Using the spin of an open shell in a 2-RDM bound: 6 electrons in 6 orbitals of triplet biacetyl with its C4–C5 bond stretched to 3.00 Å

Triplet biacetyl (C₄H₆O₂, SMILES CC(=O)C(C)=O, with its heavy atoms numbered from the left), with its C4–C5 bond stretched from 1.51 to 3.00 Å. Its heavy atoms lie in the xy plane. Bond lengths in Å: C2–O3 1.24; C2–C4 1.45; C4–O6 1.23. We keep 6 electrons in 6 localized ROHF/6-31G orbitals of the triplet, and freeze the other 40. Filled in the mean field: 1 = π(C4–O6), 2 = πz(C2–O3). Half filled: 3 = sp(C5), 4 = pz(O3) − pz(C4) + pz(O6). Empty: 5 = π*(C4–O6), 6 = πz*(O3–C2–C4).

H = Σ h_pq E_pq + ½ Σ (pq|rs)(E_pq E_rs − δ_qr E_ps), where E_pq = a_p†a_q + b_p†b_q, and a and b annihilate up and down electrons. Our bounds are for this finite model, defined by these rounded integrals, with h_pq = h_qp, (pq|rs) = (qp|rs) = (rs|pq) and all others zero. Repulsion integrals under 2 were replaced by their mean field. All energies are in millihartree.
h11 = −2113, h22 = −1912, h33 = −1279, h44 = −1837, h55 = −1772, h66 = −1560, h13 = 16, h15 = −17, h24 = 45, h26 = −7, h35 = −123, h46 = 55
(11|11) = 580, (11|22) = 195, (11|33) = 183, (11|44) = 391, (11|55) = 517, (11|66) = 276, (22|22) = 548, (22|33) = 152, (22|44) = 308, (22|55) = 224, (22|66) = 455, (33|33) = 559, (33|44) = 180, (33|55) = 221, (33|66) = 162, (44|44) = 412, (44|55) = 421, (44|66) = 360, (55|55) = 563, (55|66) = 317, (66|66) = 482
(13|13) = 7, (14|14) = 12, (15|15) = 162, (16|16) = 5, (24|24) = 62, (26|26) = 116, (35|35) = 19, (45|45) = 17, (46|46) = 96, (56|56) = 8
(11|13) = −34, (11|15) = −92, (11|24) = −47, (11|26) = −12, (11|35) = 51, (11|46) = −100, (22|13) = 3, (22|15) = 29, (22|24) = 80, (22|26) = 48, (22|35) = 10, (22|46) = 113, (33|13) = 20, (33|15) = 29, (33|24) = −7, (33|26) = 3, (33|35) = −61, (33|46) = −18, (44|13) = −8, (44|15) = 21, (44|24) = −26, (44|26) = 3, (44|35) = 32, (44|46) = −59, (55|13) = −13, (55|15) = 27, (55|24) = −53, (55|26) = −12, (55|35) = 44, (55|46) = −110, (66|15) = 42, (66|26) = −39, (66|35) = 20, (66|46) = 52
(12|14) = −2, (13|15) = 28, (13|35) = −6, (13|46) = 5, (14|16) = −7, (14|45) = 5, (14|56) = −5, (15|24) = −6, (15|35) = −8, (15|46) = −7, (16|45) = −5, (16|56) = 4, (24|26) = 70, (24|35) = −6, (24|46) = 45, (25|45) = −3, (26|35) = −2, (26|46) = 8, (34|45) = 2, (35|46) = −11, (45|56) = −11

How cheaply can we narrow the window on the energy E of the lowest triplet, and how much comes from its spin alone? The variational 2-RDM (two-electron reduced density matrix) lower bound, or bootstrap, is a semidefinite program. Its unknowns are the one- and two-body moments (expectation values), and it minimizes ⟨H⟩ under conditions that the true state meets. The moments that it finds, the minimizer, need not be those of any state. They can be taken real, and averaged over spin rotations and the changes of orbitals' signs that leave H unchanged. For an open shell, averaging over rotations makes the program smaller but the bound weaker. We start with the sum rules ⟨N⟩ = 6, ⟨E_pq N⟩ = 6⟨E_pq⟩ and ⟨S²⟩ = 2, and with ⟨O†O⟩ ≥ 0 for every O that removes two electrons (the P condition), adds two (Q) or moves one (G). Our plan from the start is to take the state with Sz = S in place of the average over rotations. In the first step we compare that with some cheap conditions, and then we set a target for the gap. At each later step we try further conditions, going on to larger ones, up to a limit, if none gains much. We shortlist them by their results, and from that list keep the cheapest that meets the target, or else the cheapest that gains at least nine tenths as much as the best.

For orbital 1, say, α1 = a1†a1, β1 = b1†b1, α1′ = 1 − α1, n1 = E11, m1 = 2 − n1, q1 = n1 − 1, S1 is its spin, and s1 and d1 project on single and double occupation. A configuration lists the number of electrons in each orbital. The upper bound comes from a trial state, here the lowest triplet eigenvector, at −7152.335. Its main configurations, with their weights rounded down, are 221100 91.2%, 021120 3.2%, 201102 1.6%, 211101 1.6%, 201201 0.73%, 211200 0.64%. Numbers are computed in floating point unless they are called proved. Proved bounds are rounded outwards. Unproved energies and gains can be off by 1 in their last digit, as we round them so that they add up. Working uses the printed numbers, an expectation value given without working uses the unrounded moments, and a 0 may be a small number rounded.

Step 1. P, Q and G give −7160.375, which leaves a gap of 8.040. We show a few of the moments, rounded, in units of 10⁻⁴. We mostly pick ones that differ a lot from the trial state's, or that a test below depends on.
moment | meaning | trial state | minimizer
d5 | π*(C4–O6) doubly occupied | 340 | 406
S1·S3 | spin correlation of π(C4–O6) and sp(C5) | 9 | 159
S1·S4 | spin correlation of π(C4–O6) and orbital 4 | −7 | 138
S3·S5 | spin correlation of sp(C5) and π*(C4–O6) | −9 | −235
S4·S5 | spin correlation of orbital 4 and π*(C4–O6) | 14 | 178
E64 | an electron from orbital 4 to πz*(O3–C2–C4) | 43 | 270
E51² | a pair from π(C4–O6) to π*(C4–O6) | −3602 | −3804
Against the trial state, the minimizer changes the terms of H that move no electrons by +18.45. Among the others, it saves most on moving an electron from orbital 4 to πz*(O3–C2–C4) (−5.39), then a pair from π(C4–O6) to π*(C4–O6) (−3.27), then an electron from sp(C5) to π*(C4–O6) (−3.15).

In this step we search separately for inequalities that involve the total spin, and reserve up to two numbered tests for them, even if other kinds of test promise more. To find the other numbered tests, we scan thousands of simple inequalities at the minimizer, and pick a few that it breaks, favouring short ones with a large estimated gain.

(1) While π(C4–O6) holds one electron, the other orbitals have spin ½ or 3/2, to make 1 in all. Then S1·S = ½(S² + S1² − (S − S1)²) is 1 or −½. So S1·S ≤ s1.
⟨S1·S⟩ = ⟨¾ s1 + S1·S2 + S1·S3 + S1·S4 + S1·S5 + S1·S6⟩ = ¾(54) + 9 + 159 + 138 + (−20) + 1 = 327.5
⟨s1 − S1·S⟩ = 54 − 327.5 = −273.5, which is impossible. The trial state gives 27.9.

(2) Let T = S3 + S5, the spin of sp(C5) and π*(C4–O6), and R = S − T. They must couple to spin 1, so T·S = ½(S² + T² − R²) is 0 if T² = 0, and otherwise has these ranges: T² = ¾, −½ to 1; T² = 2, −1 to 2. So 2 + 4 T² − 5 T·S ≥ 0.
⟨T²⟩ = ⟨¾ s3 + ¾ s5 + 2 S3·S5⟩ = ¾(9908) + ¾(70) + 2(−235) = 7013.5
⟨T·R⟩ = ⟨S1·S3 + S2·S3 + S3·S4 + S3·S6 + S1·S5 + S2·S5 + S4·S5 + S5·S6⟩ = 159 + 161 + 2420 + 93 + (−20) + 3 + 178 + (−9) = 2985
With T·S = T² + T·R, ⟨2 + 4 T² − 5 T·S⟩ = ⟨2 − T² − 5 T·R⟩ = 20000 − 7013.5 − 5(2985) = −1938.5, which is impossible. The trial state gives 62.

(3) The spin of orbital 4 can couple to π*(C4–O6) only while that holds one electron, and S4·S5 is −¾ in a singlet and ¼ in a triplet. So S4·S5 ≤ ¼ s5.
⟨¼ s5 − S4·S5⟩ = ¼(70) − 178 = −160.5, which is impossible. The trial state gives 2.7.

Erdahl's T1 condition is ⟨O†O + OO†⟩ ≥ 0 for any sum O of products of three annihilators. The three-body terms cancel. T2 is like T1, but for products of a creator followed by two annihilators. T2′ extends T2 by letting each of its two squares add its own single annihilators, on any of the same orbitals, to O. Three sets in braces give the orbitals for each of O's three factors. We can ask that a few orbitals have a positive reduced density matrix, with only the electron numbers and spins that the other orbitals can complete. Its higher moments are new unknowns, shared with any other condition on those orbitals.
A condition's cost is its number of Lagrange multipliers: one for an equation or inequality, and r(r + 1)/2 for each spin block with r rows, which makes 2034 for P, Q and G. Its least eigenvalue is that of its matrix at the current minimizer, in the moments' units, with a row for each distinct product of operators. Its gain is the rise in the bound when we add it and solve again. A density matrix has a row for each allowed state. Higher moments are chosen to make the least eigenvalue as large as possible, even where kept conditions share them.
Instead of averaging over rotations, we can take the member |ψ⟩ of the multiplet with Sz = S. Its up and down moments are then separate unknowns, the sum rules say that N↑ − 4, N↓ − 2 and S₊ = Σ a_p†b_p annihilate it, and each block has one change in Sz instead of one spin.
To search for good orbitals for a type of condition, we estimate the gains of many choices, solve with up to three of the most promising, and list the best. Other candidates may just take the orbitals of a numbered test. In all we solve with 15 conditions, and list 10.
condition | cost | least eigenvalue | gain
(1) alone | 1 | – | 0.531
(2) alone | 1 | – | 1.000
(3) alone | 1 | – | 0.453
(1) for every choice of orbitals | 6 | – | 0.827
(2) for every choice of orbitals | 15 | – | 1.055
density matrix of {4,5} | 15 | −80 | 0.453
density matrix of {1,4,5,6} | 813 | −6.7 | 2.969
T1 on {2,3,5}{4,5,6}{1,2,4,6} | 1396 | −263 | 5.040
T2′ on {3,4,5,6}†{1,6}{3,4,5} | 2011 | −210 | 2.323
P, Q and G for Sz = S | 5772 | – | 7.378
Taking Sz = S gains most in this table, but we put a low cap on the others' cost. Adding all of T1 instead would gain 6.356 at a cost of 2695. As planned, we take Sz = S from now on, and the gap falls to 0.662. We set a target of 0.07.

Step 2.
moment | meaning | trial state | minimizer
m1m2 | holes in π(C4–O6) times holes in πz(C2–O3) | 52 | 182
q4n5 | excess electrons in orbital 4 times electrons in π*(C4–O6) | 6 | 65
q4n6 | excess electrons in orbital 4 times electrons in πz*(O3–C2–C4) | 68 | 52
α3 − β3 | spin density of sp(C5) | 9961 | 9935
α4 − β4 | spin density of orbital 4 | 9629 | 9608

(4) This tests the amplitude for moving an electron from orbital 4 to πz*(O3–C2–C4) with the T2 operators u = b5†a4b4, v = b5†a4b6 and w = b5†b2a4, writing (u,v) for ⟨u†v + vu†⟩.
(u,u) = ⟨α4β4β5′ + α4′β4′β5⟩ = ⟨β5 + α4β4 − α4β5 − β4β5⟩ = 358 + 144 − 347 − 47 = 108
(v,v) = ⟨α4β5′β6 + α4′β5β6′⟩ = ⟨β5 − α4β5 + α4β6 − β5β6⟩ = 358 − 347 + 213 − 10 = 214
(w,w) = ⟨β2α4β5′ + β2′α4′β5⟩ = ⟨α4 − β2′α4 + β2′β5 − α4β5⟩ = 9871 − 361 + 57 − 347 = 9220
(u,v) = ⟨b6†b4α4 − b6†b4β5⟩ = 169 − 5 = 164
(u,w) = ⟨−b4†b2α4 + b4†b2β5⟩ = −(−829) + (−19) = 810
(v,w) = ⟨−b6†b2α4 + b6†b2β5⟩ = −(−750) + (−28) = 722
For O = 20u − 11v − w, (O,O) = 400(108) + 121(214) + 9220 − 440(164) − 40(810) + 22(722) = −10362, which is impossible. The trial state gives 2180. Mixing in 10362/12542 ≈ 83% of the trial state would repair it, so alone it can close at most that much of the gap.

(5) X = α4 + β4 + α6 + β6 − β2′ − 1 takes integer values, so X(X − 1) ≥ 0.
⟨½X(X − 1)⟩ = ⟨1 + 2 β2′ − α4 − β4 − α6 − β6 − β2′α4 − β2′β4 − β2′α6 − β2′β6 + α4β4 + α4α6 + β4α6 + α4β6 + β4β6 + α6β6⟩ = 10000 + 2(480) − 9871 − 263 − 370 − 226 − 361 − 257 − 355 − 225 + 144 + 241 + 190 + 213 + 4 + 172 = −4, which is impossible. The trial state gives 0.5.

Braces limit O to some orbitals. Spin-resolved P, Q and G count only the part of O|ψ⟩ whose spin equals its Sz = M ≥ 0. With O′ = [S₊, O] and O″ = [S₊, O′], its squared norm is ⟨O†O⟩ − ⟨O′†O′⟩/(2M + 2) + ⟨O″†O″⟩/(2(2M + 2)(2M + 3)).
We solve with 17 conditions, and list 12.
condition | cost | least eigenvalue | gain
(4) alone | 1 | – | 0.027
(5) alone | 1 | – | 0.008
(4) with any coefficients | 6 | −20 | 0.029
(5) for every choice of orbitals | 60 | – | 0.008
density matrix of {2,4,6} | 205 | – | 0.116
T2 on {3,5}†{4}{2,4,6} | 230 | −25 | 0.078
spin-resolved P | 906 | −6.0 | 0.021
spin-resolved Q | 906 | −3.0 | 0.015
T2′ on {4,6}†{1,3,5}{1,3,5} | 1232 | −15 | 0.207
T2 on {2,4,6} | 1422 | −15 | 0.084
T1 on {4,6}{1,5,6}{1,2,4,6} | 1422 | −36 | 0.255
spin-resolved G | 3960 | −27 | 0.084
We keep T1 on {4,6}{1,5,6}{1,2,4,6}, and the gap falls to 0.407.

Step 3. The unit is now 10⁻⁵.
moment | meaning | trial state | minimizer
m1n6 | holes in π(C4–O6) times electrons in πz*(O3–C2–C4) | 449 | 951
m2n6 | holes in πz(C2–O3) times electrons in πz*(O3–C2–C4) | 9921 | 9996
α1 − β1 | spin density of π(C4–O6) | 171 | 321
α3 − β3 | spin density of sp(C5) | 99605 | 99376
E53E64 | electrons from sp(C5) to π*(C4–O6) and from orbital 4 to πz*(O3–C2–C4) | 1258 | 2100

(6) This tests the amplitude for moving an electron from sp(C5) to π*(C4–O6) with the T2 operators u = a6†a3b3, v = a4†a1b5, w = a4†a3b5 and x = a6†a3b5.
(u,u) = ⟨α3β3α6′ + α3′β3′α6⟩ = ⟨α6 + α3β3 − α3α6 − β3α6⟩ = 138
(v,v) = ⟨α1α4′β5 + α1′α4β5′⟩ = ⟨β5 + α1′α4 − α1′β5 − α4β5⟩ = 340
(w,w) = ⟨α3α4′β5 + α3′α4β5′⟩ = ⟨α4 − α3α4 + α3β5 − α4β5⟩ = 218
(x,x) = ⟨α3β5α6′ + α3′β5′α6⟩ = ⟨α6 + α3β5 − α3α6 − β5α6⟩ = 3447
(u,v) = 0
(u,w) = ⟨−a6†b5†b3a4⟩ = −66
(u,x) = ⟨b5†b3α3 − b5†b3α6⟩ = 820
(v,w) = ⟨−a3†a1α4 + a3†a1β5⟩ = −192
(v,x) = ⟨−a1†a6†a4a3⟩ = 90
(w,x) = ⟨a6†a4 − a6†a4α3 − a6†a4β5⟩ = −129
For O = 4u + v + w − x, (O,O) = 16(138) + 340 + 218 + 3447 + 8(0) + 8(−66) − 8(820) + 2(−192) − 2(90) − 2(−129) = −1181, which is impossible. The trial state gives 514. So alone it can close at most 1181/1695 ≈ 70% of the gap.

(7) X = α4 + β4 + β6 − β2′ takes integer values, so X(X − 1) ≥ 0.
⟨½X(X − 1)⟩ = ⟨β2′ − β2′α4 − β2′β4 − β2′β6 + α4β4 + α4β6 + β4β6⟩ = 4752 − 3620 − 2548 − 2230 + 1417 + 2183 + 31 = −15, which is impossible. The trial state gives 4.7. So alone it can close at most 15/19.7 ≈ 76% of the gap.

We solve with 15 conditions, and list 11.
condition | cost | least eigenvalue | gain
(7) alone | 1 | – | 0.002
(6) alone | 1 | – | 0.019
(7) for every choice of orbitals | 60 | – | 0.002
T2′ on {3}†{2,4,6}{2,4,6} | 432 | −38 | 0.019
T1 on {1,3,4,5} | 620 | −37 | 0.039
spin-resolved Q | 906 | −6.9 | 0.003
spin-resolved P | 906 | −14 | 0.007
T2 on {1,3,5}†{2,4,6}{2,4,6} | 1422 | −116 | 0.128
T2 on {2,4,6} | 1422 | −48 | 0.023
T1 on {1,3}{1,3,4,5}{1,3,5,6} | 1496 | −84 | 0.157
spin-resolved G | 3960 | −253 | 0.041
We keep T1 on {1,3}{1,3,4,5}{1,3,5,6}, and the gap falls to 0.250.

Step 4. The unit is now 10⁻⁴.
moment | meaning | trial state | minimizer
α1 − β1 | spin density of π(C4–O6) | 17 | 29
α3 − β3 | spin density of sp(C5) | 9961 | 9948
S3·S5 | spin correlation of sp(C5) and π*(C4–O6) | −9 | −15
E51 | an electron from π(C4–O6) to π*(C4–O6) | 585 | 584
E53 | an electron from sp(C5) to π*(C4–O6) | −57 | −33
Against the trial state, the minimizer changes the terms of H that move no electrons by +0.434. Among the others, it saves most on moving an electron from π(C4–O6) to π*(C4–O6) (−0.180), then an electron from orbital 4 to πz*(O3–C2–C4) (−0.139), then two electrons from πz(C2–O3) and sp(C5) to orbital 4 and π*(C4–O6) (−0.086).

(8) This tests the amplitude for moving an electron from sp(C5) to π*(C4–O6) with the T2 operators u = a6†a3b3, v = b4†b1b3, w = a6†a3b5 and x = b6†b1b3.
(u,u) = ⟨α3β3α6′ + α3′β3′α6⟩ = ⟨α6 + α3β3 − α3α6 − β3α6⟩ = 366 + 25 − 361 − 11 = 19
(v,v) = ⟨β1β3β4′ + β1′β3′β4⟩ = ⟨β3 − β1′β3 + β1′β4 − β3β4⟩ = 36 − 35 + 19 − 5 = 15
(w,w) = ⟨α3β5α6′ + α3′β5′α6⟩ = ⟨α6 + α3β5 − α3α6 − β5α6⟩ = 366 + 357 − 361 − 13 = 349
(x,x) = ⟨β1β3β6′ + β1′β3′β6⟩ = ⟨β3 − β1′β3 + β1′β6 − β3β6⟩ = 36 − 35 + 15 − 5 = 11
(u,v) = ⟨a6†b1†b4a3⟩ = 3
(u,w) = ⟨b5†b3α3 − b5†b3α6⟩ = 90 − 5 = 85
(u,x) = ⟨a3†b6†b1a6⟩ = −2
(v,w) = 0
(v,x) = ⟨b6†b4β1′ − b6†b4β3⟩ = 5 − 3 = 2
(w,x) = 0
For O = 4u − v − w + x, (O,O) = 16(19) + 15 + 349 + 11 − 8(3) − 8(85) + 8(−2) + 2(0) − 2(2) − 2(0) = −45, which is impossible. The trial state gives 26.4. So alone it can close at most 45/71.4 ≈ 63% of the gap.

We solve with 20 conditions, and list 12. From a long list like this one we also drop some at random, but never the best of all.
condition | cost | least eigenvalue | gain
(8) alone | 1 | – | 0.010
(8) with any coefficients | 10 | −2.7 | 0.011
T1 on {2}{1,3}{3,5} | 122 | −4.0 | 0.023
density matrix of {2,4,6} | 205 | – | 0.034
T2′ on {2,4,6}†{3,5}{3,5} | 662 | −4.9 | 0.040
density matrices of {1,2,6}, {1,3,5}, {2,4,6} and {3,5,6} | 820 | – | 0.051
spin-resolved Q | 906 | −0.26 | 0.000
spin-resolved P | 906 | −0.73 | 0.001
T2 on {1,3,5}†{2,4,6}{2,4,6} | 1422 | −6.6 | 0.065
T1 on {2,3,4,5,6} | 2660 | −4.6 | 0.078
T2 on {1,2,3,5,6}†{2,6}{2,4,6} | 3320 | −6.1 | 0.058
spin-resolved G | 3960 | −2.8 | 0.012
We keep T1 on {2,3,4,5,6}, and the gap falls to 0.172.

Step 5. The unit is now 10⁻⁵.
moment | meaning | trial state | minimizer
α1 − β1 | spin density of π(C4–O6) | 171 | 224
α3 − β3 | spin density of sp(C5) | 99605 | 99549
S1·S6 | spin correlation of π(C4–O6) and πz*(O3–C2–C4) | −3 | 10
S3·S5 | spin correlation of sp(C5) and π*(C4–O6) | −89 | −109
E64 | an electron from orbital 4 to πz*(O3–C2–C4) | 433 | 458

We solve with 12 conditions, and list 9.
condition | cost | least eigenvalue | gain
T2 on {3,5}†{2,4,6}{2,4,6} | 642 | −7.4 | 0.003
spin-resolved Q | 906 | −8.3 | 0.001
spin-resolved P | 906 | −1.3 | 0.000
T1 on {2,6}{4,6}{1,3,5} | 1020 | −15 | 0.012
T2 on {1,3,5}†{2,4,6}{2,4,6} | 1422 | −20 | 0.016
T2′ on {2,4,6} | 1896 | −12 | 0.006
spin-resolved G | 3960 | −70 | 0.005
T2 on {1,2,4,6}†{2,4,5,6}{2,4,5,6} | 8432 | −12 | 0.007
all of T1 | 8610 | −42 | 0.098
We keep all of T1, and the gap falls to 0.074.

Step 6.
moment | meaning | trial state | minimizer
m1m2 | holes in π(C4–O6) times holes in πz(C2–O3) | 518 | 245
m2n5 | holes in πz(C2–O3) times electrons in π*(C4–O6) | 514 | 257
α2 − β2 | spin density of πz(C2–O3) | 2172 | 2189
α4 − β4 | spin density of orbital 4 | 96291 | 96260
E64 | an electron from orbital 4 to πz*(O3–C2–C4) | 433 | 450

We solve with 9 conditions, and list 7.
condition | cost | least eigenvalue | gain
density matrix of {2,4,6} | 205 | – | 0.003
spin-resolved P | 906 | −0.26 | 0.000
spin-resolved Q | 906 | −0.05 | 0.000
spin-resolved G | 3960 | −45 | 0.003
T2 on {1,2,3,5}†{1,3,5}{1,2,3,5} | 7740 | −1.3 | 0.001
T2′ on {2,4,5,6}†{2,4,6}{2,4,5,6} | 9156 | −5.7 | 0.003
T2 on {1,3,4,5,6}†{1,3,5}{1,3,5,6} | 12060 | −5.3 | 0.006
We keep T2 on {1,3,4,5,6}†{1,3,5}{1,3,5,6}, and the gap falls to 0.068.

That meets the target. All three spin-resolved conditions, in place of our additions, would leave 0.563. Leaving out each addition in turn would lose 0.000, 0.000, 0.000, 0.080 and 0.006. So T1 on {2,3,4,5,6}, the costliest that the target can spare, could now be dropped, which would save 2660 and leave a gap of 0.068. For comparison, P, Q and G for Sz = S would leave 0.074 with all of T1 at a cost of 8610, or 0.006 with all of T2′ at a cost of 109632.

For the conditions that we kept, the Lagrange multipliers write H as a constant plus terms with nonnegative expectation values (a sum-of-squares certificate, too long to print). Rounding them and the trial state, checking in exact arithmetic and rounding the result outwards proves −7152.403 ≤ E ≤ −7152.334.
Evaluating the certificate in the trial state shows where the remaining gap is, rounded so as to add up: 0.003 in P, 0.005 in Q, 0.021 in G, 0.030 in all of T1 and 0.009 in T2 on {1,3,4,5,6}†{1,3,5}{1,3,5,6}. The other conditions have under 0.001 each.